A moment hierarchy for Cu₁₂Fe₉ as a tube of 7 stacked triangles

Sites 1, 2, 3, 7, 8, 9, 13, 14, 15, 19, 20, 21 are Cu²⁺ (s = 1/2); sites 4, 5, 6, 10, 11, 12, 16, 17, 18 are Fe³⁺ (s = 5/2). H = Σ J Sᵢ·Sⱼ over 39 bonds (model values, cm⁻¹):
J = 60 on 1–2, 1–3, 2–3, 7–8, 7–9, 8–9, 13–14, 13–15, 14–15, 19–20, 19–21, 20–21
J = 50 on 4–5, 4–6, 5–6, 10–11, 10–12, 11–12, 16–17, 16–18, 17–18
J = 40 on 1–4, 2–5, 3–6, 4–7, 5–8, 6–9, 7–10, 8–11, 9–12, 10–13, 11–14, 12–15, 13–16, 14–17, 15–18, 16–19, 17–20, 18–21
It has 4.1×10¹⁰ states and 12 site symmetries. Enclose its ground-state energy E₀.

Bounds are rounded outwards (lower ones down, upper ones up). Gaps and percentages come from the printed bounds.

Luttinger–Tisza. As a matrix, J + diag(μ) ⪰ 0 for μ = 196.7 on {1,2,3,19,20,21}, 73.5 on {4,5,6,10,11,12,16,17,18} and 333.3 on {7,8,9,13,14,15}. Then H + ½Σ μSᵢ² is a sum of squares, and E₀ ≥ −½Σ μ s(s+1) = −½(6×196.7×0.75 + 9×73.5×8.75 + 6×333.3×0.75) ≥ −4086.6. With s² instead, unentangled states have ⟨H⟩ ≥ −2464.7.

Or split H into solvable pieces and their symmetry images, and add up the minima. S(A) sums the spins on the sites A:
  20 S₇·S(4,8,9,10) ≥ −20×(1/2)×(6 + 1) = −70 [6 images]
  20 S₁·S(2,3,4) ≥ −20×(1/2)×(7/2 + 1) = −45 [6 images]
  10 S₇·S(4,8,10) ≥ −10×(1/2)×(11/2 + 1) = −32.5 [12 images]
  10 S₁·S(2,4) ≥ −10×(1/2)×(3 + 1) = −20 [12 images]
  25 S(4,5,6)² ≥ 25×(1/2)×(3/2) = 18.75; likewise S(16,17,18)²
  25 S(10,11,12)² ≥ 25×(1/2)×(3/2) = 18.75
Pairs in several pieces get their full J: 2×20 + 2×10 = 60 on 1–2, 7–8; 20 + 2×10 = 40 on 1–4, 4–7, 7–10 (and pairs equivalent by symmetry). Subtract the squares' s(s+1) terms, 225×8.75 = 1968.75. So E₀ ≥ −6×70 − 6×45 − 12×32.5 − 12×20 + 2×18.75 + 18.75 − 1968.75 = −3232.5. Luttinger–Tisza's optimum would make 20 S₇·S(4,8,9,10) ≈ −117, below its minimum.

Matrix-product states of spin 1/2 keeping 10, 30, 100 and 300 multiplets (12 s) certify E₀ ≤ −2937.9, −2946.8, −2947.2 and −2947.2. From below, minimize ⟨H⟩ over moments that obey ⟨O†O⟩ ≥ 0 for O in a growing span of operators, and two commutator conditions that any ground state meets. Quadratics are Sᵢ·Sⱼ, Sᵢ×Sⱼ and the symmetric traceless tensors SᵢᵃSⱼᵇ (also with i = j). Gaps are relative to the best trial energy, −2947.2:
  the identity and the 21 spins, which is Luttinger–Tisza with the best μ (28 moments, <0.1 s): E₀ ≥ −4083.3, gap 39%
  + quadratics on the 39 bonds (278 moments, 0.2 s): E₀ ≥ −3049.5, gap 3.5%
  + quadratics on 90 pairs within distance 2 (883 moments, 1 s): E₀ ≥ −3019.2, gap 2.4%
  + quadratics on all 210 pairs (1818 moments, 10 s): E₀ ≥ −3013.6, gap 2.3%
  + ⟨[H, Sᵢ·Sⱼ×Sₖ]⟩ = 0 (1818 moments, 8 s): E₀ ≥ −3011.7, gap 2.2%
  + ⟨[O†, [H, O]]⟩ ≥ 0 (1818 moments, 24 s): E₀ ≥ −2998.7, gap 1.7%
So −142.80 ≤ E₀/21 ≤ −140.34. Entanglement gains at least −2464.7 + 2947.2 = 482.5 cm⁻¹, and the enclosure's width, 51.5, is 11% of that.

The quadratics gain 1069.7 in reaching −3013.6. That bound falls to −3031.7 (2% of the gain lost) without Sᵢ·Sⱼ, falls to −3031.8 (2% of the gain lost) without Sᵢ×Sⱼ and falls to −3013.9 (under 1% of the gain lost) without the tensors.

Uncertified mean ⟨Sᵢ·Sⱼ⟩ in the last relaxation (trial state in brackets), for 75 of the 210 pairs:
  distance 1: −0.18 (−0.18) on 6 pairs like 1–2, −1.61 (−1.59) on 6 pairs like 1–4, −4.06 (−4.01) on 6 pairs like 4–5, −1.36 (−1.32) on 6 pairs like 4–7, −0.16 (−0.16) on 6 pairs like 7–8, −1.37 (−1.34) on 6 pairs like 7–10, −4.10 (−4.02) on 3 pairs like 10–11
  distance 2: 0.64 (0.62) on 12 pairs like 1–5
  distance 3: −0.11 (−0.11) on 12 pairs like 1–8
  distance 4: 0.39 (0.39) on 12 pairs like 1–11
The pieces' gap of 9.7% arises as the trial state's unrounded correlations give 20 S₇·S(4,8,9,10) ≈ −59 against −70, 20 S₁·S(2,3,4) ≈ −39.0 against −45, 10 S₇·S(4,8,10) ≈ −28.2 against −32.5, 10 S₁·S(2,4) ≈ −17.7 against −20, 25 S(4,5,6)² ≈ 55 against 18.75 and 25 S(10,11,12)² ≈ 53 against 18.75.

With ⟨H⟩ at most the trial energy, quadratics and commutators certify that in any ground state ⟨Sᵢ·Sⱼ⟩, averaged over the 6 pairs like 7–8, is in [−0.22, −0.08], out of [−0.75, 0.25]. Likewise S(S+1) ≤ 7.1, so the total spin is at most 3/2.